Charge transfer with four strictly correlated electrons on 7 sites of a kagome lattice

A finite lattice model has four electrons, at most one per site. Along two unit vectors at 60°, the sites are A (3,0), B (0,1), C (1,1), D (2,1), E (3,1), F (1,2), G (1,3):

       A
  B C D E
     F
      G

The Coulomb pair energy 36/r is rounded to w = 36, 21, 18, 14, 12 at squared distances r² = 1, 3, 4, 7, 9. For 0 ≤ x ≤ 0.7 the mean occupations are ρ = A 0.8, B 0.2 + x, C 0.4, D 0.9 − x, E 1 − x, F 0.4, G 0.3 + x. A plan is a mixture of configurations (lists of occupied sites) with these means, and V(x) is the least mean repulsion of any plan.

The pair energies are
   B  C  D  E  F  G
A 14 21 36 36 18 14
B    36 18 12 21 14
C       36 18 36 18
D          36 36 21
E             21 18
F                36

Lower bounds. For a potential u on the sites, let c be the least of repulsion minus summed u over the 35 configurations. Averaging over a plan gives V(x) ≥ c + Σ u_i ρ_i(x), a line of slope u_B + u_G − u_D − u_E. Each u below is optimal at the stated x, and a configuration that attains c is in brackets.
1. At x = 0, u = (42, 0, 31, 64, 43, 31, 6) has c = 152 − 149 = 3 (ABDE) and Σuρ = 160.8 − 101x, so V ≥ 163.8 − 101x.
2. At x = 0.7, u = (9, 0, 26, 26, 8, 26, 3) has c = 117 − 38 = 79 (ABCG) and Σuρ = 60.3 − 31x, so V ≥ 139.3 − 31x.
3. Lines 1 and 2 cross at x = 0.35, where u = (24, 0, 28, 46, 26, 44, 19) has c = 117 − 89 = 28 (ABDG) and Σuρ = 121.1 − 53x, so V ≥ 149.1 − 53x.
4. Lines 1 and 3 cross at x ≈ 0.31, where u = (39, 0, 28, 61, 41, 44, 19) has c = 117 − 119 = −2 (ABDG) and Σuρ = 161.6 − 83x, so V ≥ 159.6 − 83x.
5. Lines 2 and 3 cross at x ≈ 0.45, where u = (9, 0, 28, 31, 11, 29, 4) has c = 117 − 44 = 73 (ABDG) and Σuρ = 70.1 − 38x, so V ≥ 143.1 − 38x.
6. Lines 1 and 4 cross at x ≈ 0.23, where u = (39, 0, 28, 61, 41, 31, 6) has c = 152 − 141 = 11 (ABDE) and Σuρ = 152.5 − 96x, so V ≥ 163.5 − 96x.
7. Lines 2 and 5 cross at x ≈ 0.54, where u = (9, 0, 26, 29, 11, 29, 6) has c = 117 − 44 = 73 (ABDG) and Σuρ = 68.1 − 34x, so V ≥ 141.1 − 34x.
8. Lines 1 and 6 cross at x = 0.06, where u = (40, 0, 29, 62, 41, 31, 6) has c = 152 − 143 = 9 (ABDE) and Σuρ = 154.6 − 97x, so V ≥ 163.6 − 97x.

Upper bounds. At both ends, and wherever the highest line changes, a plan attains it:
x = 0: 0.4 ADEF + 0.2 ABDE + 0.2 CDEG + 0.1 ACDE + 0.1 ACEG costs 0.4·183 + 0.2·152 + 0.2·147 + 0.1·183 + 0.1·125 = 163.8.
Lines 1 and 8, x = 0.2/4 = 0.05: 0.35 ADEF + 0.25 ABDE + 0.2 CDEG + 0.1 ACEG + 0.05 ACDG + 0.05 ACEF costs 0.35·183 + 0.25·152 + 0.2·147 + 0.1·125 + 0.05·146 + 0.05·150 = 158.75.
Lines 8 and 6, x = 0.1: 0.3 ADEF + 0.2 ABDE + 0.2 CDEG + 0.1 ABDG + 0.1 ACEF + 0.1 ACEG costs 0.3·183 + 0.2·152 + 0.2·147 + 0.1·117 + 0.1·150 + 0.1·125 = 153.9.
Lines 6 and 4, x = 3.9/13 = 0.3: 0.3 ABDG + 0.3 ACEF + 0.2 BDEG + 0.1 ACEG + 0.1 ADEF costs 0.3·117 + 0.3·150 + 0.2·119 + 0.1·125 + 0.1·183 = 134.7.
Lines 4 and 3, x = 10.5/30 = 0.35: 0.3 ABDG + 0.3 ACEF + 0.2 BDEG + 0.1 ACEG + 0.05 ABEF + 0.05 ADFG costs 0.3·117 + 0.3·150 + 0.2·119 + 0.1·125 + 0.05·122 + 0.05·161 = 130.55.
Lines 3 and 5, x = 6/15 = 0.4: 0.3 ABDG + 0.2 ACEF + 0.2 BDEG + 0.1 ABEF + 0.1 ACEG + 0.1 ACFG costs 0.3·117 + 0.2·150 + 0.2·119 + 0.1·122 + 0.1·125 + 0.1·143 = 127.9.
Lines 5 and 7, x = 2/4 = 0.5: 0.3 ABDG + 0.2 ABEF + 0.2 ACFG + 0.1 ACEG + 0.1 BCEG + 0.1 BDEG costs 0.3·117 + 0.2·122 + 0.2·143 + 0.1·125 + 0.1·116 + 0.1·119 = 124.1.
Lines 7 and 2, x = 1.8/3 = 0.6: 0.3 ABDG + 0.2 ABFG + 0.2 BCEG + 0.1 ABEF + 0.1 ACEG + 0.1 ACFG costs 0.3·117 + 0.2·117 + 0.2·116 + 0.1·122 + 0.1·125 + 0.1·143 = 120.7.
x = 0.7: 0.4 ABFG + 0.2 ABDG + 0.2 BCEG + 0.1 ABCG + 0.1 ACEG costs 0.4·117 + 0.2·117 + 0.2·116 + 0.1·117 + 0.1·125 = 117.6.
Mixing neighbouring plans attains it in between, so V is exact throughout. Its greatest sag below its end-to-end chord is 10.15, and relative to that the largest gap was 21% with 2 lines, 13% with 3, 8.5% with 4 or 5, 1.7% with 6 and 0.39% with 7.

At a kink two potentials are optimal, so their difference stops a combination of counts n from fluctuating:
x | slope | in every optimal plan
0.05 | −101 → −97 | n(BFG) = 1
0.1 | −97 → −96 | n(ACD) = 2
0.3 | −96 → −83 | n(FG) = 1
0.35 | −83 → −53 | n(ADE) = 2
0.4 | −53 → −38 | n(BC) = 1
0.5 | −38 → −34 | n(G) − n(CD) = 0
0.6 | −34 → −31 | n(ABC) = 2
For any bias b between −83 and −53, V(x) − bx is least at x = 0.35.